When does the finite-range well 1/r + 1 first bind in the s wave? Pointwise and averaged bounds

Take H = −∇² − g v(r) (ħ = 1, mass ½) in the continuum in three dimensions, with v(r) = 1/r + 1 for r < 1 and v = 0 beyond. Bound states with ℓ = 0 appear at g = g₁, g₂, …. Write the radial function at zero energy as f, and bound g₁ by iterating from f₀ = 1 − r²/3. Compare the start 1 − r⁴/5, and the case of ℓ = 1.

Bounds are rounded outwards (lower ones down, upper ones up), and Temple's parameter ρ is rounded down. Errors and gaps come from the printed numbers.

Let h = Gf be the bounded solution of −h″ − 2h′/r = v f on r ≤ 1 with h′(1) = −h(1), which joins on to the radial function 1/r outside. G has a positive kernel and eigenvalues 1/gⱼ, so g₁ lies between the extremes of f/Gf for any positive f (Collatz–Wielandt). Put fₙ₊₁ = Gfₙ.

v f₀ = 1/r + 1 − r/3 − r²/3
f₁ = 47/36 − r/2 − r²/6 + r³/36 + r⁴/60
f₀/f₁ has its minimum 1/(47/36) = 36/47 ≈ 0.76596 at r = 0, and has its maximum (2/3)/(41/60) = 40/41 ≈ 0.97561 at r = 1. Indeed f₀ − (36/47)f₁ = r(270 − 145r − 15r² − 9r³)/705 ≥ 0.
v f₁ = 47/(36r) + 29/36 − 2r/3 − 5r²/36 + 2r³/45 + r⁴/60
f₂ = 5267/3600 − 47r/72 − 29r²/216 + r³/18 + r⁴/144 − r⁵/675 − r⁶/2520
f₁/f₂ has its minimum (47/36)/(5267/3600) = 4700/5267 ≈ 0.89235 at r = 0, and has its maximum (41/60)/(5569/7560) = 5166/5569 ≈ 0.92764 at r = 1. Indeed f₁ − (4700/5267)f₂ = r(1642620 − 932960r − 433965r² + 208446r³ + 26320r⁴ + 7050r⁵)/19909260 ≥ 0.
v f₂ = 5267/(3600r) + 2917/3600 − 85r/108 − 17r²/216 + r³/16 + 59r⁴/10800 − 71r⁵/37800 − r⁶/2520
f₃ = 135413/84672 − 5267r/7200 − 2917r²/21600 + 85r³/1296 + 17r⁴/4320 − r⁵/480 − 59r⁶/453600 + 71r⁷/2116800 + r⁸/181440
f₂/f₃ has its minimum (5267/3600)/(135413/84672) = 3096996/3385325 ≈ 0.91483 at r = 0, and has its maximum (5569/7560)/(20737/25920) = 133656/145159 ≈ 0.92076 at r = 1.

G is symmetric, so aᵢ₊ⱼ = ∫₀¹ r² v fᵢ fⱼ dr depends only on i + j, and each aₖ/aₖ₊₁ is a Rayleigh quotient above g₁.
a₀ = 1/2 + 1/3 − 1/6 − 2/15 + 1/54 + 1/63 = 1073/1890 ≈ 0.5677249
a₁ = 47/72 + 29/108 − 119/432 − 11/135 + 2/45 + 17/1890 − 1/540 − 1/1620 = 27911/45360 ≈ 0.6153219, a₀/a₁ = 25752/27911 ≈ 0.9226470
a₂ ≈ 0.66883898, a₁/a₂ ≈ 0.9199851
a₃ ≈ 0.72735105, a₂/a₃ ≈ 0.9195546
a₄ ≈ 0.79104227, a₃/a₄ ≈ 0.9194844

Temple's inequality needs a number ρ ≤ g₂. Here Tr G = ∫₀¹ r v dr = 3/2 = 1.5, so g₁ ≤ a₁/a₂ ≤ 0.92 gives g₂ ≥ 1/(3/2 − 1/0.92) ≥ 2.42. With ρ = 2.42, g₁ ≥ (ρaₖ₊₁ − aₖ)/(ρaₖ₊₂ − aₖ₊₁) if the numerator is positive, and k = 0 gives about 0.921354/1.00327. The row for fₙ gives the extremes of fₙ₋₁/fₙ, and then Temple's lower and Rayleigh's upper bound from the unrounded moments up to a₂ₙ, each pair with its relative gap.

iterate | least ratio | greatest | gap/g₁ | Temple | Rayleigh | gap/g₁
f₁ | 0.765 | 0.976 | 23% | 0.9183 | 0.91999 | 0.18%
f₂ | 0.892 | 0.9277 | 3.9% | 0.919441 | 0.919485 | 0.0048%
f₃ | 0.9148 | 0.9208 | 0.65% | 0.91946996 | 0.91947112 | 0.00013%

A validated node count gives 0.9194707493 < g₁ < 0.9194707494, and g₂ ≈ 5.620. Measured from the middle of that interval, the last step divided the least ratio's error by 5.9 and Rayleigh's by 38. Knowing g₂ ≥ 5.62 would raise Temple's bound at f₂ to 0.919470723, and cut its error from 0.0032% to 2.9×10⁻⁶%.

Starting instead from f₀ = 1 − r⁴/5:
v f₀ = 1/r + 1 − r³/5 − r⁴/5
f₁ = 107/75 − r/2 − r²/6 + r⁵/150 + r⁶/210
f₀/f₁ has its minimum 1/(107/75) = 75/107 ≈ 0.70093 at r = 0, and has its maximum (4/5)/(27/35) = 28/27 ≈ 1.0370 at r = 1. Indeed f₀ − (75/107)f₁ = r(2625 + 875r − 1498r³ − 35r⁴ − 25r⁵)/7490 ≥ 0.
v f₁ = 107/(75r) + 139/150 − 2r/3 − r²/6 + r⁴/150 + 2r⁵/175 + r⁶/210
f₂ = 57487/35280 − 107r/150 − 139r²/900 + r³/18 + r⁴/120 − r⁶/6300 − r⁷/4900 − r⁸/15120
f₁/f₂ has its minimum (107/75)/(57487/35280) = 251664/287435 ≈ 0.87555 at r = 0, and has its maximum (27/35)/(3119/3780) = 2916/3119 ≈ 0.93492 at r = 1. Indeed f₁ − (251664/287435)f₂ = r(112778883 − 28468839r − 44041200r² − 6606180r³ + 6036135r⁴ + 4437357r⁵ + 161784r⁶ + 52430r⁷)/905420250 ≥ 0.
a₀ = 1/2 + 1/3 − 1/15 − 2/35 + 1/250 + 1/275 = 20708/28875 ≈ 0.7171602
a₁ = 1042007/1351350 ≈ 0.7710860, a₀/a₁ = 4845672/5210035 ≈ 0.9300652
a₂ ≈ 0.8371064, a₁/a₂ ≈ 0.9211325
So a₁/a₂ gives g₁ ≤ 0.9212, an error of 0.19% instead of 0.056%, and f₁/f₂ lies between 0.875 and 0.935, a gap of 6.5% instead of 3.9%.

For ℓ = 1, the radial function is r f, −h″ − 4h′/r = v f with h′(1) = −3h(1), and aᵢ₊ⱼ = ∫₀¹ r⁴ v fᵢ fⱼ dr. From f₀ = 1 − 3r²/5:
v f₀ = 1/r + 1 − 3r/5 − 3r²/5
f₁ = 23/60 − r/4 − r²/10 + r³/30 + 3r⁴/140
f₀/f₁ has its minimum 1/(23/60) = 60/23 ≈ 2.6087 at r = 0, and has its maximum (2/5)/(37/420) = 168/37 ≈ 4.5405 at r = 1. Indeed f₀ − (60/23)f₁ = r(525 − 273r − 70r² − 45r³)/805 ≥ 0.
v f₁ = 23/(60r) + 2/15 − 7r/20 − r²/15 + 23r³/420 + 3r⁴/140
f₂ = 1391/12600 − 23r/240 − r²/75 + 7r³/360 + r⁴/420 − 23r⁵/16800 − r⁶/2520
f₁/f₂ has its minimum (23/60)/(1391/12600) = 4830/1391 ≈ 3.4723 at r = 0, and has its maximum (37/420)/(1073/50400) = 120/29 ≈ 4.1379 at r = 1.
a₀ = 1/4 + 1/5 − 1/5 − 6/35 + 9/200 + 1/25 = 229/1400 ≈ 0.1635714
a₁ = 23/240 + 2/75 − 29/300 − 11/525 + 139/4200 + 43/6300 − 23/7000 − 9/7700 = 55921/1386000 ≈ 0.04034704, a₀/a₁ = 226710/55921 ≈ 4.054112
a₂ = 1383133/137592000 ≈ 0.01005242, a₁/a₂ = 61065732/15214463 ≈ 4.013663
a₃ ≈ 0.002512389, a₂/a₃ ≈ 4.001141
a₄ ≈ 0.0006285424, a₃/a₄ ≈ 3.997167
Tr G² = 13/180 ≈ 0.072222 and g₁ ≤ a₁/a₂ ≤ 4.014 allow ρ = 9.92. Temple's quotient at f₂ is about 0.01487048/0.003722752, so the moments give 3.99448 ≤ g₁ ≤ 3.9972, while f₁/f₂ lies between 3.47 and 4.14. These gaps are 0.068% and 17% of the node count's g₁ ≈ 3.995.